Casimir bounds for Mn₇Cu₅ as a 12-site fragment of the square lattice

Sites 1, 3, 7, 9, 12 are Cu²⁺ (s = 1/2); sites 2, 4, 5, 6, 8, 10, 11 are Mn²⁺ (s = 5/2). H = Σ J Sᵢ·Sⱼ over 16 bonds (model values, cm⁻¹):
J = 30 on 1–2, 1–4, 2–3, 3–6, 4–7, 6–9, 7–8, 8–9, 9–10, 9–11, 10–12, 11–12
J = 3 on 2–5, 4–5, 5–6, 5–8
Bound E₀, the lowest of its 8,957,952 energies, by splitting H into solvable pieces.

Bounds, including those in the coupled state's steps, are rounded outwards (lower ones down, upper ones up). Gaps, the slack and its shares come from the printed numbers.

If H is a sum of pieces, E₀ is at least the sum of their lowest eigenvalues. S(A) sums the spins on the sites A, so S(A)² = Σ s(s+1) + 2Σ Sᵢ·Sⱼ. Two such spins of sizes a and b, coupled to c (written a ⊗ b → c), have S(A)·S(B) = [c(c+1) − a(a+1) − b(b+1)]/2. Images are under the 4 symmetries generated by (10 11) and (2 4)(3 7)(6 8).

Minimizing each bond, E₀ ≥ −12×30×(1/2)×(5/2 + 1) − 4×3×(5/2)×(5/2 + 1) = −735. That would need S₅·S(2,4,6,8) = −4×8.75 = −35, below its minimum −27.5.

A star is a site with some of its neighbours. A linear program shares the couplings among stars:
  3 S₅·S(2,4,6,8) ≥ −3×(5/2)×(10 + 1) = −82.5
  30 S₉·S(6,8,10,11) ≥ −30×(1/2)×(10 + 1) = −165
  30 S₁·S(2,4) ≥ −30×(1/2)×(5 + 1) = −90
  30 S₃·S(2,6) ≥ −30×(1/2)×(5 + 1) = −90; likewise S₇·S(4,8)
  30 S₁₂·S(10,11) ≥ −30×(1/2)×(5 + 1) = −90
So E₀ ≥ −82.5 − 165 − 90 − 2×90 − 90 = −607.5. Bicliques such as S(1,5)·S(2,4) gain nothing.

Any state's mean energy bounds E₀ from above. A collinear state with 2, 4, 6, 8, 10, 11 down satisfies every bond and gives −12×37.5 − 4×18.75 = −525. In a coupled state Sᵢ acts as gᵢS(A) (projection theorem), with g = 1 at first. Joining A to B adds the energy K times the product S(A)·S(B), where K = Σ J gᵢgⱼ over the bonds between them:
  Align S(1,5) to 3: g = 1/6 for s = 1/2 and 5/6 for s = 5/2.
  Align S(2,6) to 5: g = 1/2.
  Align S(4,8) to 5: g = 1/2.
  Align S(10,11) to 5: g = 1/2.
  S(4,8) with S₇, 5 ⊗ 1/2 → 9/2: product (24.75 − 30 − 0.75)/2 = −3, K = 2×30×(1/2) = 30, energy −90; g scales by (30 − 3)/24.75 = 12/11 and −1/11.
  S(2,6) with S₃, 5 ⊗ 1/2 → 9/2: product (24.75 − 30 − 0.75)/2 = −3, K = 2×30×(1/2) = 30, energy −90; g scales by (30 − 3)/24.75 = 12/11 and −1/11.
  S(2,3,6) with S(4,7,8), 9/2 ⊗ 9/2 → 9: product (90 − 24.75 − 24.75)/2 = 20.25, K = 0, energy 0; g scales by 1/2 and 1/2.
  S(1,5) with S(2,3,4,6,7,8), 3 ⊗ 9 → 6: product (42 − 12 − 90)/2 = −30, K = 2×30×(1/6)×(3/11) + 4×3×(3/11)×(5/6) = 60/11, energy −1800/11; g scales by (12 − 30)/42 = −3/7 and 10/7.
  S(10,11) with S₁₂, 5 ⊗ 1/2 → 9/2: product (24.75 − 30 − 0.75)/2 = −3, K = 2×30×(1/2) = 30, energy −90; g scales by (30 − 3)/24.75 = 12/11 and −1/11.
  S(1…8) with S(10,11,12), 6 ⊗ 9/2 → 21/2: product (120.75 − 42 − 24.75)/2 = 27, K = 0, energy 0; g scales by (42 + 27)/120.75 = 4/7 and 3/7.
  S(1…8,10,11,12) with S₉, 21/2 ⊗ 1/2 → 10: product (110 − 120.75 − 0.75)/2 = −5.75, K = 2×30×(120/539) + 2×30×(18/77) = 14760/539, energy < −157.458.
So E₀ ≤ −3×90 − 1800/11 − 157.458 < −591.09, with S = 10.

method | certified E₀ | relative gap to −602.66
16 bonds | ≥ −735.00 | 22%
+ 44 stars | ≥ −607.50 | 0.80%
+ 5 bicliques | ≥ −607.50 | 0.80%
+ mixtures of S(A)², S(B)², S(A)·S(B) on pairs, ≤ 6 connected sites, stars or bicliques (0.5 s) | ≥ −607.50 | 0.80%
SDP, ⟨O†O⟩ ≥ 0 for O linear in the spins (35 moments, <0.1 s) | ≥ −1027.23 | 70%
SDP, O quadratic (775 moments, 0.8 s) | ≥ −602.98 | 0.053%
collinear | ≤ −525.00 | 13%
coupled | ≤ −591.09 | 1.9%
matrix-product state (80 multiplets kept, S = 10, 2 s) | ≤ −602.66 | 0

Uncertified ⟨Sᵢ·Sⱼ⟩, averaged over images, in the matrix-product state (coupled state in brackets): −1.49 (−1.36) on 1–2, −1.50 (−1.50) on 2–3, −6.82 (−6.82) on 2–5, −1.49 (−1.50) on 3–6, −6.73 (−6.82) on 5–6, −1.35 (−1.28) on 6–9, −1.37 (−1.34) on 9–10, −1.50 (−1.50) on 10–12. The last split's slack, −602.66 + 607.5 = 4.84, divides among its pieces by how far their means in that state (from unrounded correlations) exceed their minima:
piece | mean | minimum | share with images
30 S₉·S(6,8,10,11) | −163.04 | −165 | 40%
3 S₅·S(2,4,6,8) | −81.3 | −82.5 | 25%
30 S₃·S(2,6) | −89.51 | −90 | 20%
30 S₁·S(2,4) | −89.36 | −90 | 13%
30 S₁₂·S(10,11) | −89.951 | −90 | 1%
Rounding makes the shares total 99%.